Diamagnetism and the Landau bound combined

(a) A particle in the plane has H = Π² + V, where Π = p − A and ħ = 2m = 1. The field curl A is B = 2r² + 2, and V = 4r² + r. Enclose its lowest energy E₀ over all angular momenta.
(b) As in (a), with B = 2r² + 4.
(c) As in (a), with B = 2r² + 8.

Bounds are rounded outwards (lower ones down, upper ones up). Gaps and percentages come from the rounded numbers as printed.

(a) As [Π₁, Π₂] = iB, Π² − B is a square. By the diamagnetic inequality also Π² ≥ div W − W² for any radial field W, with div W = W′ + W/r. Mixing them in shares θ and 1 − θ gives H ≥ U = V + θB + (1 − θ)(div W − W²).

θ = 1 has U = 6r² + r + 2, and so E₀ ≥ 2.

θ = 0 with W = 2r + 1/6 has
  U = 4r² + r + (−4r² − 2r/3 + 143/36 + 1/(6r)) = r/3 + 143/36 + 1/(6r)
  r(U − 53/12) = r²/3 − 4r/9 + 1/6 = (1/3)(r − 2/3)² + 1/54 ≥ 0
so E₀ ≥ 53/12 > 4.416.

θ = 1/3 with W = 13r/5 + 1/5 has
  U = 4r² + r + (1/3)(2r² + 2) + (2/3)(−169r²/25 − 26r/25 + 129/25 + 1/(5r)) = 4r²/25 + 23r/75 + 308/75 + 2/(15r)
  r(U − 68/15) = 4r³/25 + 23r²/75 − 32r/75 + 2/15 = (r − 1/2)²(4r/25 + 7/15) + 1/60 ≥ 0
so E₀ ≥ 68/15 > 4.533.

Upper bound. Take A azimuthal, of size r³/2 + r. Radial states see the potential r⁶/4 + r⁴ + 5r² + r. The state ψ = e^(−a²r²/2) has ⟨rⁿ⁺²⟩/⟨rⁿ⟩ = (n + 2)/(2a²) and ⟨r⟩ = √π/(2a), and kinetic energy a². So ⟨H⟩ = a² + 3/(2a⁶) + 2/a⁴ + 5/a² + √π/(2a), which has a minimum near a = 1.67, and a = 5/3 gives E₀ ≤ 25/9 + 2187/31250 + 162/625 + 9/5 + 3√π/10 < 5.439.

So 4.533 ≤ E₀ ≤ 5.439, a gap of 26% of ⟨Π²⟩ (3.45). Numerically (uncertified) E₀ ≈ 5.4327. On the same scale the lower bounds 2.000, 4.416 and 4.533 miss it by 99%, 29% and 26%, and the upper by 0.18%.

(b) θ = 1 has U = 6r² + r + 4, and so E₀ ≥ 4.

θ = 0 with W = 2r + 1/5 has
  U = 4r² + r + (−4r² − 4r/5 + 99/25 + 1/(5r)) = r/5 + 99/25 + 1/(5r)
  r(U − 109/25) = r²/5 − 2r/5 + 1/5 = (1/5)(r − 1)² ≥ 0
so E₀ ≥ 109/25 = 4.36.

θ = 2/3 with W = 4r + 1/4 has
  U = 4r² + r + (2/3)(2r² + 4) + (1/3)(−16r² − 2r + 127/16 + 1/(4r)) = r/3 + 85/16 + 1/(12r)
  r(U − 271/48) = r²/3 − r/3 + 1/12 = (1/3)(r − 1/2)² ≥ 0
so E₀ ≥ 271/48 > 5.645.

Upper bound. Take A azimuthal, of size r³/2 + 2r. Radial states see the potential r⁶/4 + 2r⁴ + 8r² + r. The state ψ = e^(−a²r²/2) has ⟨rⁿ⁺²⟩/⟨rⁿ⟩ = (n + 2)/(2a²) and ⟨r⟩ = √π/(2a), and kinetic energy a². So ⟨H⟩ = a² + 3/(2a⁶) + 4/a⁴ + 8/a² + √π/(2a), which has a minimum near a = 1.84, and a = 9/5 gives E₀ ≤ 81/25 + 15625/354294 + 2500/6561 + 200/81 + 5√π/18 < 6.627.

So 5.645 ≤ E₀ ≤ 6.627, a gap of 20% of ⟨Π²⟩ (4.95). Numerically (uncertified) E₀ ≈ 6.6126. On the same scale the lower bounds 4.000, 4.360 and 5.645 miss it by 53%, 46% and 20%, and the upper by 0.29%.

(c) θ = 1 has U = 6r² + r + 8, and so E₀ ≥ 8.

θ = 0 with W = 2r has
  U = 4r² + r + (4 − 4r²) = r + 4
  U − 4 = r ≥ 0
so E₀ ≥ 4.

θ = 9/10 with W = 15r/2 + 1/2 has
  U = 4r² + r + (9/10)(2r² + 8) + (1/10)(−225r²/4 − 15r/2 + 59/4 + 1/(2r)) = 7r²/40 + r/4 + 347/40 + 1/(20r)
  r(U − 71/8) = 7r³/40 + r²/4 − r/5 + 1/20 = (1/5)(r − 1/2)² + 7r³/40 + r²/20 ≥ 0
so E₀ ≥ 71/8 = 8.875.

Upper bound. Take A azimuthal, of size r³/2 + 4r. Radial states see the potential r⁶/4 + 4r⁴ + 20r² + r. The state ψ = e^(−a²r²/2) has ⟨rⁿ⁺²⟩/⟨rⁿ⟩ = (n + 2)/(2a²) and ⟨r⟩ = √π/(2a), and kinetic energy a². So ⟨H⟩ = a² + 3/(2a⁶) + 8/a⁴ + 20/a² + √π/(2a), which has a minimum near a = 2.22, and a = 9/4 gives E₀ ≤ 81/16 + 2048/177147 + 2048/6561 + 320/81 + 2√π/9 < 9.731.

So 8.875 ≤ E₀ ≤ 9.731, a gap of 10% of ⟨Π²⟩ (8.51). Numerically (uncertified) E₀ ≈ 9.7252. On the same scale the lower bounds 8.000, 4.000 and 8.875 miss it by 20%, 67% and 10%, and the upper by 0.068%.